Bounds on the spread of a 6a′ hole in chlorocarbene

Chlorocarbene, HCCl, lies in the yz plane, with z pointing from C to Cl and H on the +y side. It has C–H = 1.12 Å, C–Cl = 1.71 Å and ∠HCCl = 102°. Ĥ is the Coulomb Hamiltonian of 12 electrons (12 more are frozen) in 9 orbitals: 6a′² 7a′² 8a′² 9a′² 2a″² 10a′² of Hartree–Fock (RHF) in cc-pVDZ, and the 3 virtual combinations closest to the STO-3G space. Its rounded integrals define a finite-basis problem, not the continuum one. Energies are in eV, with totals counted from E(RHF) = −497.827 Eh. The Fock levels are 6a′ −31.94 (76% on Cl), 7a′ −23.02 (46% on C), 8a′ −16.38 (48% on Cl), 9a′ −14.02 (70% on Cl), 2a″ −13.83 (91% on Cl), 10a′ −10.50 (60% on C), 3a″ 3.69 (91% on C), 11a′ 10.08 (61% on C) and 12a′ 15.34 (53% on H). Percentages are uncertified weights of orbitals on atoms and, below, of vectors in excitations i → a of the RHF determinant (only the largest are listed).

ψ is the lowest of 1316 ¹A′ states (in Cs). An electron is suddenly removed from 6a′. Bound the probability F(t) that the ion is left less than t above ψ, from k Lanczos steps on the normalized hole state. Their diagonal and off-diagonal elements a_k and b_k are fixed by its first 2k energy moments (ψ comes from an untimed, verified diagonalization). Bounds are rounded outwards. Widths are taken from the printed bounds; other table entries, intermediate steps and diagnostics use unrounded values.

The 6a′ spin orbital has occupation 0.9974, and its hole spreads over 3080 ²A′ states with mean a₁ = 32.125, against Koopmans' 31.94. The variance, b₁² = 4.805², is 13% 7a′ 2a″ → 3a″, 11% 7a′ 8a′ → 11a′ and 6.9% 6a′ 7a′ → 11a′. By Cantelli, F(24) ≤ 4.805²/(4.805² + 8.125²) ≈ 0.260 and F(48) ≥ 15.875²/(4.805² + 15.875²) > 0.915.

With a₂ = 44.377 and b₂ = 11.775, the orthonormal polynomials at t = 36 are p₁ = 3.875/4.805 = 0.8065 and p₂ = (−8.377×0.8065 − 4.805)/11.775 = −0.9818. So a line at 36 can hold at most 1/(1 + 0.8065² + 0.9818²) ≈ 0.383. It does so when the Lanczos matrix is extended to 3×3 with the diagonal element 36 − 11.775×0.8065/(−0.9818) ≈ 45.7, which gives the rounded weights 0.5999 at 28.9, 0.3824 at 36 and 0.0177 at 57.3. By the Chebyshev–Markov–Stieltjes inequalities, its weight below t, without and with that line, encloses the true one: F(36) is in [0.599, 0.983]. No gap is needed.

The chain goes on with (a, b) = (49.4, 19.7), (54.4, 27.1), …, and 32 steps take 280 ms. The table bounds F(t), and its last row the most that any cell of a fine partition of the energy axis can hold:
t | k = 1 | k = 2 | k = 4 | k = 8 | k = 16 | k = 32
24 | [0, 0.260] | [0, 0.099] | [0, 0.065] | [0, 0.038] | [0, 0.022] | [0.002, 0.011]
28 | [0, 0.576] | [0, 0.425] | [0, 0.396] | [0, 0.322] | [0.002, 0.277] | [0.009, 0.224]
30 | [0, 0.837] | [0, 0.825] | [0.003, 0.787] | [0.011, 0.749] | [0.043, 0.666] | [0.108, 0.538]
32 | [0, 1] | [0.084, 0.959] | [0.148, 0.937] | [0.236, 0.909] | [0.293, 0.889] | [0.368, 0.860]
34 | [0.131, 1] | [0.391, 0.974] | [0.441, 0.963] | [0.532, 0.942] | [0.629, 0.921] | [0.731, 0.898]
36 | [0.393, 1] | [0.599, 0.983] | [0.639, 0.974] | [0.704, 0.958] | [0.772, 0.938] | [0.831, 0.916]
40 | [0.728, 1] | [0.782, 0.996] | [0.819, 0.988] | [0.850, 0.979] | [0.873, 0.967] | [0.894, 0.952]
48 | [0.915, 1] | [0.918, 1] | [0.937, 1] | [0.950, 0.998] | [0.960, 0.996] | [0.970, 0.993]
any one line | ≤ 1 | ≤ 0.94 | ≤ 0.87 | ≤ 0.79 | ≤ 0.71 | ≤ 0.56

Diagonalization (uncertified) finds the main lines 0.087 at 31.00 (26% 9a′ 2a″ 10a′ → 3a″ 11a′), 0.097 at 31.24 (15% 2a″ 10a′² → 3a″ 12a′), 0.10 at 31.28 (21% 8a′ 2a″ 10a′ → 3a″ 11a′) and 0.066 at 32.02 (17% 9a′ 2a″ 10a′ → 3a″ 11a′). The widest interval left, at t = 32, is 0.02 eV from the line at 32.02. No line has half the weight, but 32 steps do not prove it.

For each hole, the same bounds on F at a window's two ends bound the weight in it:
hole | occupation | a₁ | b₁ | k | heaviest Ritz line | window | weight in it
6a′ | 0.997 | 32.12 | 4.80 | 32 | 0.522 at 31.80 | 30 to 34 | [0.193, 0.789]
7a′ | 0.990 | 23.18 | 5.22 | 32 | 0.527 at 20.47 | 18 to 22 | [0.482, 0.667]
8a′ | 0.990 | 16.66 | 4.66 | 32 | 0.497 at 16.17 | 14 to 18 | [0.841, 0.909]
9a′ | 0.991 | 14.27 | 4.53 | 32 | 0.767 at 12.96 | 11 to 15 | [0.815, 0.926]
2a″ | 0.989 | 14.19 | 3.74 | 32 | 0.932 at 13.42 | 11 to 15 | [0.935, 0.950]
10a′ | 0.982 | 10.66 | 5.17 | 32 | 0.899 at 9.36 | 7 to 11 | [0.898, 0.900]